Anticommutation bounds for the Kitaev model on a singly bridged pair of triangles

With Pauli matrices X, Y, Z on 6 sites, H is the sum of
3XᵢXⱼ on i–j = 1–2, 3–4, 5–6
3YᵢYⱼ on i–j = 1–3, 4–5
ZᵢZⱼ on i–j = 2–3, 4–6
Bound its lowest eigenvalue E₀.

Bounds are rounded outwards (lower ones down, upper ones up). Percentages come from the printed bounds.

The 7 terms alone give E₀ ≥ −5×3 − 2×1 = −17. If strings P anticommute in pairs, (Σ cP)² = Σ c². Split H into such groups, and add up their minima:
  3X₁X₂ + 3Y₁Y₃ + Z₂Z₃ ≥ −√19
  3X₃X₄ + 3Y₄Y₅ + Z₄Z₆ ≥ −√19
  3X₅X₆ ≥ −3
So E₀ ≥ −2×√19 − 3 ≥ −11.718.

Halving some terms between two groups does better:
  3X₁X₂ + 1.5Y₁Y₃ + 0.5Z₂Z₃ ≥ −√11.5
  3X₃X₄ + 1.5Y₁Y₃ + 0.5Z₂Z₃ ≥ −√11.5
  3X₅X₆ + 3Y₄Y₅ + Z₄Z₆ ≥ −√19
So E₀ ≥ −2×√11.5 − √19 ≥ −11.142.

From above, take a stabilizer state with X₁X₂ = X₃X₄ = X₅X₆ = −1. The other 4 terms average 0, as each anticommutes with one of these (Y₁Y₃ with X₁X₂, Y₄Y₅ with X₃X₄, Z₂Z₃ with X₁X₂, Z₄Z₆ with X₃X₄). So E₀ ≤ −3×3 = −9.

Diagonalization certifies −10.64251 ≤ E₀ ≤ −10.64250. Relative to that upper bound, the groups are 4.7% off and the stabilizer state 15%. A moment bound minimizes ⟨H⟩ requiring only ⟨O†O⟩ ≥ 0, for O in the span of 1 and:
  the 18 single Paulis (4 moments after symmetry): no gain over −17
  the 7 terms, knowing only which anticommute (Lovász): E₀ ≥ −11.001, 3.4% off
  the terms, with their true products (11 moments): E₀ ≥ −11.001, 3.4% off
  + all strings on a site or bond (23 moments): E₀ ≥ −11.001, 3.4% off
  + products of touching terms (29 moments): E₀ ≥ −10.64251, <0.001% off
  + products of any two terms (32 moments): E₀ ≥ −10.64251, <0.001% off

Uncertified means of each type of term:
term | Lovász | last relaxation | a ground state
XX | −0.818 | −0.826 | −0.826
YY | −0.545 | −0.480 | −0.480
ZZ | −0.182 | −0.160 | −0.160